Counting the bound states of a Hulthén potential with exponential terms

(a) A particle in three dimensions has H = −∇² + V with V = −4/(e^r − 1) + e^(−r) + 4e^(−2r) (ħ²/2m = 1). How many levels E₀ < E₁ < … lie below the continuum among s states? Also enclose the highest of them.
(b) As in (a), with V = −4/(e^r − 1) + e^(−r) + 6e^(−2r).

Bounds are rounded outwards (lower ones down, upper ones up). Gaps and percentages come from the rounded numbers as printed.

(a) All levels below are those among s states. On u = rψ, with u(0) = 0, H acts as −u″ + Vu. Put z = 1 − e^(−r) ∈ (0, 1), so that z′ = 1 − z and V = −4/z + 9 − 9z + 4z². The continuum starts at 0, which is also the min–max value of any level that doesn't exist.

The Hulthén potential V₀ = −4/z has levels eₙ = −(4 + (n + 1)²)²/(2n + 2)² while (n + 1)² < 4, and a continuum from −4. Since
  V − V₀ − 4 = 5 − 9z + 4z² = (1 − z)(5 − 4z) ≥ 0
min–max gives E₁ ≥ −4 + 4 = 0. So there is at most one level among s states.

The state u = z e^(−ar) has ⟨zⁿ⁺¹⟩/⟨zⁿ⟩ = (n + 3)/(2a + n + 3), and kinetic energy a(a + 1). So ⟨H⟩ = a(a + 1) − 4(a + 1) + 9 − 27/(2a + 3) + 24/((a + 2)(2a + 3)), which has a minimum near a = 1.01, and a = 1 gives E₀ ≤ 2 − 8 + 9 − 27/5 + 8/5 = −4/5 = −0.8. That is below 0, so the count among s states is exactly one.

For real W(r), integrating ‖u′ + Wu‖² by parts gives H = A†A + U, with A = d/dr + W and U = V + W′ − W² (it is enough to treat u that vanish near r = 0). As A†A ≥ 0, E₀ ≥ inf U, and a number lies under U if the difference can be written with no negative term. With W = a/z + b + kz, U = −(a² + a)/z² + (−2ab + a − 4)/z − 2ak − b² + k + 9 − (2bk + k + 9)z + (4 − k²)z², and inf U is largest near a = −0.970, b = 2.30 and k = −0.582. For W = −24/(25z) + 57/25 − 3z/5,
  W′ = 24/(25z²) − 24/(25z) − 3/5 + 3z/5 and W² = 576/(625z²) − 2736/(625z) + 3969/625 − 342z/125 + 9z²/25
  U = 24/(625z²) − 364/(625z) + 1281/625 − 708z/125 + 91z²/25
  z²(U + 23/25) = 24/625 − 364z/625 + 1856z²/625 − 708z³/125 + 91z⁴/25 = (91/25)(z² − 354z/455 + 1/10)² + (4/125)(z − 1/4)² + 71z²/11375 ≥ 0
so E₀ ≥ −23/25 = −0.92.

So −0.920 ≤ E₀ ≤ −0.800, a gap of 15% of its binding energy. Numerically (uncertified) E₀ ≈ −0.8118. On the same scale the lower bound misses it by 13%, and the upper by 1.5%.

(b) Put z = 1 − e^(−r) ∈ (0, 1), so that z′ = 1 − z and V = −4/z + 11 − 13z + 6z².

The Hulthén potential V₀ = −4/z has levels eₙ = −(4 + (n + 1)²)²/(2n + 2)² while (n + 1)² < 4, and a continuum from −4. Since
  V − V₀ − 4 = 7 − 13z + 6z² = (1 − z)(7 − 6z) ≥ 0
min–max gives E₁ ≥ −4 + 4 = 0. So there is at most one level among s states.

Take u = (1 − z/2)φ with φ = z e^(−r/2), so that u′/φ = 1/z − 5/2 + 5z/4. Averaging over the normalized φ², ⟨zⁿ⁺¹⟩/⟨zⁿ⟩ = (n + 3)/(n + 4), so ⟨1/z²⟩ = 3, ⟨1/z⟩ = 3/2, ⟨z⟩ = 3/4, ⟨z²⟩ = 3/5, ⟨z³⟩ = 1/2 and ⟨z⁴⟩ = 3/7. Then
  norm = ⟨1 − z + z²/4⟩ = 1 − 3/4 + 3/20 = 2/5
  kinetic = ⟨1/z² − 5/z + 35/4 − 25z/4 + 25z²/16⟩ = 3 − 15/2 + 35/4 − 75/16 + 15/16 = 1/2
  potential = ⟨−4/z + 15 − 25z + 87z²/4 − 37z³/4 + 3z⁴/2⟩ = −6 + 15 − 75/4 + 261/20 − 37/8 + 9/14 = −191/280
and E₀ ≤ (1/2 − 191/280)/(2/5) = −51/112 < −0.455. That is below 0, so the count among s states is exactly one.

With W = a/z + b + kz, U = −(a² + a)/z² + (−2ab + a − 4)/z − 2ak − b² + k + 11 − (2bk + k + 13)z + (6 − k²)z², and inf U is largest near a = −0.938, b = 2.12 and k = −0.679. For W = −9/(10z) + 2 − z/2,
  W′ = 9/(10z²) − 9/(10z) − 1/2 + z/2 and W² = 81/(100z²) − 18/(5z) + 49/10 − 2z + z²/4
  U = 9/(100z²) − 13/(10z) + 28/5 − 21z/2 + 23z²/4
  z²(U + 5/8) = 9/100 − 13z/10 + 249z²/40 − 21z³/2 + 23z⁴/4 = (23/4)(z² − 21z/23 + 1/8)² + z(1/80 − 11z/1840) + 1/6400 ≥ 0
so E₀ ≥ −5/8 = −0.625.

So −0.625 ≤ E₀ ≤ −0.455, a gap of 37% of its binding energy. Numerically (uncertified) E₀ ≈ −0.4623. On the same scale the lower bound misses it by 35%, and the upper by 1.6%.